Free energy of a spin-1 Heisenberg cluster of seven sites

Quantum spins a, b, c, d, e, f, g of size 1 have H = ΣJ S·S′ = −(a·d + b·d + b·e) + c·e + c·f + c·g. With ħ and Boltzmann's constant 1, bound F = −T ln Z at T = 2.

Bounds are rounded outwards (lower ones down, upper ones up), and the gaps between them come from the printed numbers.

There are 3⁷ = 2187 states. With X = S(S + 1) = 2, the means mₙ of Hⁿ over them are m₁ = 0, m₂ = ΣJ²XX′/3 = (3×2² + 3×2²)/3 = 8 and, with no triangles, m₃ = −ΣJ³XX′/6 = −(−3×2² + 3×2²)/6 = 0. Exact integer traces give the next ones as 496/3, 40/9, 44080/9, 13552/27.

Adding angular momenta, −d·(a + b) ≥ −2, −b·e ≥ −1 and c·(e + f + g) ≥ −4, so H ≥ −7. Likewise −d·(a + b) ≤ 3, −b·e ≤ 2 and c·(e + f + g) ≤ 3, so H ≤ 8.

Z/2187 is the mean over the spectrum of φ(x) = exp(−(1/2)x), whose derivatives alternate in sign. A Gauss, Radau or Lobatto rule replaces the spectrum by a few weighted nodes with the same first K moments. It fixes none, one or both of those two ends as nodes, and the others are the roots of an orthogonal polynomial. By Hermite's remainder it overestimates Z if it has a node at −7, and otherwise underestimates it.
K = 2: Radau gives (8/57) φ(−7) + (49/57) φ(8/7) ≈ 4.6478 + 0.4855, so F ≥ −18.653.
   Radau gives (8/9) φ(−1) + (1/9) φ(8) ≈ 1.4655 + 0.0020, so F ≤ −16.147.
K = 3: Lobatto gives (56/645) φ(−7) + 0.8550 φ(1/6) + (41/705) φ(8) ≈ 2.875 + 0.787 + 0.001, so F ≥ −17.978.
   Gauss, from the roots of x² − 8, gives 0.5000 φ(−2√2) + 0.5000 φ(2√2) ≈ 2.0566 + 0.1216, so F ≤ −16.937.
K = 4: Radau, from the roots of 123x² − 266x − 680, gives (304/7209) φ(−7) + 0.621983 φ(−1.50668) + 0.3358 φ(3.669) ≈ 1.3965 + 1.3211 + 0.0536, so F ≥ −17.420.
   Radau, from the roots of 21x² + 38x − 130, gives 0.3587 φ(−3.552) + 0.6163 φ(1.743) + (19/759) φ(8) ≈ 2.119 + 0.258 + 0.0005, so F ≤ −17.112.
K = 5: Lobatto, from the roots of 633x² − 256x − 3685, gives (218/7281) φ(−7) + 0.49844 φ(−2.2190) + 0.4570 φ(2.623) + 0.01458 φ(8) ≈ 0.9915 + 1.5117 + 0.1231 + 0.0003, so F ≥ −17.312.
   Gauss, from the roots of 114x³ − 5x² − 2356x + 40, gives 0.19526 φ(−4.5327) + 0.6129 φ(0.01698) + 0.1918 φ(4.560) ≈ 1.883 + 0.608 + 0.020, so F ≤ −17.221.
K = 6: Radau, from the roots of x³ − 3.0374x² − 14.193x + 16.900, gives 0.019699 φ(−7) + 0.32785 φ(−3.1561) + 0.53222 φ(1.039) + 0.12023 φ(5.155) ≈ 0.6523 + 1.5886 + 0.3166 + 0.0091, so F ≥ −17.266.
   Radau, from the roots of x³ + 2.3334x² − 16.365x − 14.366, gives 0.1341 φ(−5.022) + 0.5552 φ(−0.8161) + 0.3024 φ(3.505) + 0.008336 φ(8) ≈ 1.652 + 0.835 + 0.052 + 0.0002, so F ≤ −17.244.

Twenty traces took 3 s. Gaps are relative to −T ln 2187 − F, which is 1.88 at the last row's midpoint, and K = 11 is skipped.
K | F ≥ | F ≤ | gap
6 | −17.266 | −17.244 | 1.2%
7 | −17.2584 | −17.2535 | 0.26%
8 | −17.25606 | −17.25511 | 0.051%
9 | −17.25573 | −17.25555 | 0.0096%
10 | −17.255639 | −17.255610 | 0.0015%
12 | −17.25562582 | −17.25562524 | 3.1×10⁻⁵%
For the lower bound at K = 6, the bond-by-bond floor −9 gives −17.281, and the floor −6.93 from a certified diagonalization gives −17.266.

Lieb's coherent-state bounds put Z/2187 between those of classical spins of lengths S and S + 1. On this tree they are products of sinh(u)/u over bonds, where u is |J|/T times the two lengths. The shorter spins have u = 1/2 (×6) and the longer ones 2 (×6), so −22.53 ≤ F ≤ −15.87.

The susceptibility has χT = tr M²e^(−H/T)/Z, with M = ΣSᶻ. The same rules bound that trace, on the spectrum weighted by M², and it is divided by the opposite bound on Z. The mean of M² over all states is ΣX/3 = 14/3, that of M²H is (2/9)ΣJXX′ = 0, and higher powers of H give 1064/27, −176/27, 70024/81, −91040/243. With K = 12:
T | F ≥ | F ≤ | χT ≥ | χT ≤
8 | −62.021 | −62.020 | 4.684 | 4.685
4 | −31.745 | −31.744 | 4.746 | 4.747
2 | −17.256 | −17.255 | 5.014 | 5.015
1 | −10.926 | −10.924 | 5.920 | 5.925
1/2 | −8.53 | −8.49 | 7.22 | 7.89